An infinite doubly bridged ribbon of GeTe₂, with a cell of 7 bohr and model ions

The chain runs along x with period a = 7 bohr, and each cell holds Ge at (0, 0, 0) and Te at ±(1/2, 3.35, 0), given as (x/a, y, z) with y and z in bohr. The atoms are clamped model ions, with Z = 4, r_c = 0.95 for Ge, and Z = 6, r_c = 1 for Te. They repel as point charges, and attract an electron by −Z[erf(2r/r_c + 2) + erf(2r/r_c − 2)]/2r. Electrons, N = 16 per cell, move in all of three-dimensional space with kinetic energy p²/2 and repulsion 1/r (atomic units). Bound the ground-state energy per cell, e, in the limit of long periodic supercells.

Bounds are rounded outwards (lower ones down, upper ones up). Gaps and percentages come from the printed numbers.

From below. Replace the repulsion by erf(r/s)/r with s = 1.7, which is smaller and has a positive Fourier transform. Its energy then lies above its tangent at any reference charge (Onsager). Neutralize each ion by Gaussian clouds ∝ exp(−r²/w²), with the charges Ge 4 (w = 2.1); Te 6 (w = 2). The electrons become independent, and a cloud of charge q adds q erf(r/√(w² + s²))/r to its ion's potential, which makes it short-ranged:

r | 0.5 | 1 | 2 | 3 | 5
Ge | 0.93 | −0.64 | −0.59 | −0.16 | −0.0071
Te | 1.6 | −0.54 | −0.84 | −0.21 | −0.0085

The constants per cell are −N/(s√π) = −5.310 for the electrons' self-energy, −14.948 for the clouds', and 0.882 from the leftover repulsions Σqq′ erfc(d/√(w² + w′² + s²))/d between sites at distance d. They come from these pairs, at unrounded d:

pair | d | number per cell | energy
Ge–Te | 4.845 | 4 | 0.823
Te–Te | 6.700 | 1 | 0.022
Ge–Ge | 7.000 | 1 | 0.009
Te–Te | 7.000 | 2 | 0.028
others | – | – | 0.0003

Neumann walls can only lower the levels, so cut space at a centred tube of cross-section 18 × 11. Outside it the potential exceeds −0.0096, so nothing there lies below the Fermi level, −0.133. Each screened ion's potential is negative from the walls on, so adding its mirror images lowers the potential inside and makes it periodic. Those bands are certified with 3326 cosine and plane waves, where a Schur complement for the others costs 0.0055, and on 19 k-points, where concavity in k costs 0.0045. With both allowances they sum to at least −4.838, and the occupied ones, with all but the farthest waves' part of that complement, are:

band | parity | near k = 0 | sampled range | electrons | energy
1 | even in y, even in z | −0.584 | −0.584 to −0.527 | 2 | −1.120
2 | odd in y, even in z | −0.518 | −0.518 to −0.486 | 2 | −1.007
3 | even in y, even in z | −0.337 | −0.443 to −0.337 | 2 | −0.765
4 | odd in y, even in z | −0.183 | −0.295 to −0.183 | 2 | −0.473
5 | even in y, even in z | −0.213 | −0.262 to −0.213 | 2 | −0.496
6 | even in y, odd in z | −0.206 | −0.206 to −0.158 | 2 | −0.370
7 | odd in y, even in z | −0.143 | −0.163 to −0.143 | 2 | −0.306
8 | odd in y, odd in z | −0.160 | −0.160 to −0.133 | 2 | −0.295
The energies total −4.832. Concavity, the farthest waves and rounding take off another 0.006.

From above. Take Bloch orbitals that vanish on the walls (2909 waves, periodic parts frozen around each of 7 k-points). Confining the electric field to the tube can only raise its energy (Thomson), which bounds the electrostatics by an Ewald sum over mirror images, whose cores only repel. The freezing damps exchange at separation r by no more than a factor 1 − (r/26)², and what lies beyond is negative and dropped.

trial state | kinetic | ions and Hartree ≤ | exchange ≤ | e ≤ | time
unpolarized | 6.348 | −22.282 | −4.193 | −20.12 | 8 s

The lower bound depends on the clouds as follows, each with its own s. The sums list the three constants in the order above, and gaps are relative to the trial state's exchange energy.

clouds | s | constants + bands | e ≥ | gap to −20.12, over 4.193 | time
points (w = 0) | 2.6 | −3.472 − 19.096 + 0.170 − 4.447 | −26.85 | 161% | 4 s
Ge 4 (w = 2.1); Te 6 (w = 2) | 1.7 | −5.310 − 14.948 + 0.882 − 4.838 | −24.22 | 98% | 3 s

At fixed clouds, s trades two losses, measured here in the best trial state: the dropped repulsion erfc(r/s)/r, mirror images included, and the energy of the density's fluctuations about its mean.

s | dropped repulsion | fluctuations | constants + bands | e ≥
0.77 | 0.356 | 7.84 | −11.723 − 16.800 + 0.461 − 1.154 | −29.22
1.2 | 0.878 | 3.98 | −7.523 − 16.039 + 0.604 − 2.261 | −25.22
1.7 | 1.78 | 2.18 | −5.310 − 14.948 + 0.882 − 4.838 | −24.22
2.1 | 2.69 | 1.47 | −4.299 − 14.013 + 1.208 − 7.441 | −24.55
2.5 | 3.76 | 1.05 | −3.611 − 13.086 + 1.639 − 10.325 | −25.39

The walls can also be moved in. The spreads are the electrons' uncertified rms y and z.

tube | potential outside ≥ | e ≥ (Neumann) | spread | e ≤ (Dirichlet) | spread
14 × 7 | −0.29 | −25.17 | some at the floor | −19.57 | 3.19, 1.26
16 × 9 | −0.058 | −24.28 | 3.27, 1.46 | −20.03 | 3.23, 1.39
18 × 11 | −0.0096 | −24.22 | 3.25, 1.44 | −20.12 | 3.26, 1.45

So −24.22 ≤ e ≤ −20.12, a gap of 0.256 per electron. Per cell it is 98% of the trial exchange energy and 20% of the upper bound's size. Narrowing the tube to 14 × 7 costs 0.95 below and 0.55 above, and there the proved floor outside, which is not sharp, limits the Fermi level. At s = 1.7 the two losses make up 43.4% and 53.2% of the gap, and the band sum's allowances 0.2%, which leaves 3.2% for the rest.